Freezing one spin at a time: a lower bound for a pentagonal prism in the Hubbard model

The 10 sites have one orbital each, and the 15 bonds are 1–2–3–4–5, 6–7–8–9–10, 1–5, 1–6, 2–7, 3–8, 4–9, 5–10 and 6–10. The Hamiltonian is H = −t Σ hᵢⱼ + U Σ nᵢ↑nᵢ↓, where hᵢⱼ = Σσ (c†ᵢσ cⱼσ + h.c.) hops along a bond. Here t = 1 and U = 6, so energies are in units of t.

We bound E₀, the lowest energy of this finite lattice model with four electrons, from below using only 10×10 matrices.

Bounds are rounded outwards (lower ones down, upper ones up, after a tiny safety margin that can shift even round values), unless marked “about”. Percentages come from the printed numbers.

The one-electron levels are −3, −1.618 (twice), −1, 0.382 (twice), 0.618 (twice) and 2.618 (twice), so four free electrons leave an open shell, with two in the two orbitals at −1.618. Minimizing the one-body part and the interaction separately gives about −9.24. From above, the best determinant found, with Sᶻ = 1, gives −7.439 and a Lanczos vector of spin 1 over 2025 determinants gives E₀ ≤ −8.276, a correlation energy of 0.837.

Every multiplet has a state with two electrons of each spin. Write H = H↑ + H↓, where H↑ has the up spins' one-body terms and half of the interaction. The down electrons don't move in H↑ (a Falicov–Kimball model), so its minimum is found by freezing them on two sites, raising those by 3, and filling the lowest two levels. H↓ has the same minimum. There are 45 patterns, in 5 symmetry classes, and all were bounded in interval arithmetic in <0.01 s. A bond is cut if just one of its ends holds a frozen electron.

frozen on | equivalent patterns | bonds cut | moving electrons there | energy ≥
{1, 6} | 5 | 4 | 0.03 | −4.3696
{1, 3} | 10 | 6 | 0.06 | −4.2492
{3, 6} | 10 | 6 | 0.07 | −4.2106
{2, 6} | 10 | 6 | 0.05 | −4.2010
{1, 2} | 10 | 4 | 0.06 | −4.1587

With {1, 6} frozen, the filled levels are −2.752 and −1.618, and the next is −0.841. No pattern cuts fewer than its four bonds. Before rounding, the filled levels add up to the table's first energy, so E₀ ≥ 2×(−4.3696) = −8.7392. That closes 52% of the distance from −9.24 to the upper bound and leaves 55% of the correlation energy. A term Σ wᵢ(nᵢ↑ − nᵢ↓) can be moved from one half to the other, but all sites are equivalent and the bound is concave in w, so that gains nothing. For other U and electron numbers N the same steps give:

U | N | a lowest pattern at w = 0 | bonds cut | E₀ ≥ | E₀ ≤ (determinant)
−4 | 4 | {3, 6} | 6 | −13.007 | −11.454
0.5 | 4 | {1, 6} | 4 | −9.146 | −9.086
2 | 4 | {1, 6} | 4 | −8.958 | −8.636
4 | 4 | {1, 6} | 4 | −8.819 | −8.036
8 | 4 | {1, 6} | 4 | −8.689 | −7.236
16 | 4 | {1, 6} | 4 | −8.595 | −7.236
6 | 2 | {1} | 3 | −5.717 | −5.399
6 | 6 | {3, 4, 6} | 7 | −10.389 | −8.138
6 | 8 | {1, 2, 3, 4} | 6 | −9.155 | −6.461
6 | 10 | {2, 4, 5, 6, 8} | 13 | −6.281 | −4.050